Ising square-lattice fragment of six spins with a staggered mode

With Pauli matrices X, Y, Z, and no cut-off on the quanta, whose energy is the unit,
H = h + a†a + gV(a + a†), g = 0.2,
h = 0.25(X₁ + X₂ + X₃ + X₄ + X₅ + X₆) + 0.25(Z₁Z₂ + Z₂Z₃ + Z₂Z₅ + Z₂Z₆ + Z₃Z₄ + Z₄Z₅),
V = Z₁ − Z₂ + Z₃ − Z₄ + Z₅ + Z₆.
Enclose the lowest energy E.

Bounds are rounded outwards (lower ones down, upper ones up). Gaps come from the printed numbers.

h has the lowest level −1.969. With |A|² = A†A, dropping |a + gV|² leaves h − 0.04V² ≥ −3.165, where
V² = 6 − 2(Z₁Z₂ − Z₁Z₃ + Z₁Z₄ − Z₁Z₅ − Z₁Z₆ + Z₂Z₃ − Z₂Z₄ + Z₂Z₅ + Z₂Z₆ + Z₃Z₄ − Z₃Z₅ − Z₃Z₆ + Z₄Z₅ + Z₄Z₆ − Z₅Z₆).
The bound ignores the commutators
C = [h, V] = −0.5i(Y₁ − Y₂ + Y₃ − Y₄ + Y₅ + Y₆),
D = [V, C] = −X₁ − X₂ − X₃ − X₄ − X₅ − X₆,
C†C = 1.5 − 0.5(Y₁Y₂ − Y₁Y₃ + Y₁Y₄ − Y₁Y₅ − Y₁Y₆ + Y₂Y₃ − Y₂Y₄ + Y₂Y₅ + Y₂Y₆ + Y₃Y₄ − Y₃Y₅ − Y₃Y₆ + Y₄Y₅ + Y₄Y₆ − Y₅Y₆).

Eigenstates have ⟨[H, Va]⟩ = ⟨(C − V)a − gV²⟩ = 0. Adding cg times this and its adjoint turns the square into |a + g(1 − c)V − gcC|², and leaves h − g²[(1 + c²)V² − c(1 − c)D + c²C†C]. Its lowest level, a lower bound on E for any c, is at least −3.165 at c = 0.01, −3.164 at 0.02, −3.164 at 0.03, −3.165 at 0.05 and −3.172 at 0.1 (near the best of eleven values tried, 20 ms in all). For c = 0.03 the operator is
h − 0.040036V² + 0.001164D − 0.000036C†C = −0.24027 + 0.248836(X₁ + X₂ + X₃ + X₄ + X₅ + X₆) + 0.000018(Y₁Y₂ − Y₁Y₃ + Y₁Y₄ − Y₁Y₅ − Y₁Y₆ + Y₂Y₃ − Y₂Y₄ + Y₂Y₅ + Y₂Y₆ + Y₃Y₄ − Y₃Y₅ − Y₃Y₆ + Y₄Y₅ + Y₄Y₆ − Y₅Y₆) + 0.330072(Z₁Z₂ + Z₂Z₃ + Z₂Z₅ + Z₂Z₆ + Z₃Z₄ + Z₄Z₅) − 0.080072(Z₁Z₃ − Z₁Z₄ + Z₁Z₅ + Z₁Z₆ + Z₂Z₄ + Z₃Z₅ + Z₃Z₆ − Z₄Z₆ + Z₅Z₆).

The adiabatic bound works with the coordinate q = (a + a†)/2 instead. The zero-point energy of an oscillator of frequency κ gives a†a ≥ (1 − κ²)q² − (1 − κ)/2, and what is left can be minimized at each q. The lowest level of h + 0.4qV is concave in q, so it lies above its chords, and its slope is at most 2.4 in size. At q = 0, ±0.2, …, ±1.4 it is at least −1.97, −2.346, −2.772, −3.214, −3.664, −4.12, −4.58, −5.044. With κ = 0.2 the worst piece is −1.796 − 2.32q + 0.96q² − 0.4, at q ≈ 1.208, so E ≥ −3.598. A finer and wider grid gives −3.598 at κ = 0.2, and a coherent state at q = 1.15 gives E ≤ −3.141.

Ritz gives −2.606 with 1 quantum, −2.911 with 2, −3.117 with 4 and −3.149635 with 8. From below, E ≥ x if every 64×64 pivot Fₙ = h + n − x − (n + 1)g²VFₙ₊₁⁻¹V is positive, where a completed square shows Fₙ ≥ n/2 for large n. With that and Ritz at 20 quanta, E is in [−3.1497208, −3.1497207] (0.1 s). Relative to the shift from h's level (≈ 1.18) the gaps are 1.3% (square), 1.2% (commutator) and 38% (adiabatic).

uncertified means | h | V² | D | C†C
lowest level at c = 0 | −1.84 | 33.13 | 1.83 | 1.33
at c = 0.03 | −1.84 | 33.16 | 1.82 | 1.33
Ritz state, with ⟨a†a⟩ ≈ 1.3 | −1.82 | 33.48 | 1.68 | 1.45

As g varies, with the lower bounds on the left:
g | square | commutator (c) | adiabatic (κ) | E | coherent state
0.05 | −2.031 | −2.030 (0.05) | −2.210 (0.75) | [−2.027, −2.026] | −2.004
0.1 | −2.230 | −2.229 (0.05) | −2.547 (0.5) | [−2.219, −2.218] | −2.200
0.15 | −2.601 | −2.600 (0.03) | −2.995 (0.3) | [−2.587, −2.586] | −2.574
0.2 | −3.165 | −3.164 (0.03) | −3.598 (0.2) | [−3.150, −3.149] | −3.141
0.3 | −4.879 | −4.878 (0.01) | −5.344 (0.1) | [−4.866, −4.865] | −4.860
0.4 | −7.351 | −7.350 (0.01) | −7.828 (0.05) | [−7.341, −7.340] | −7.338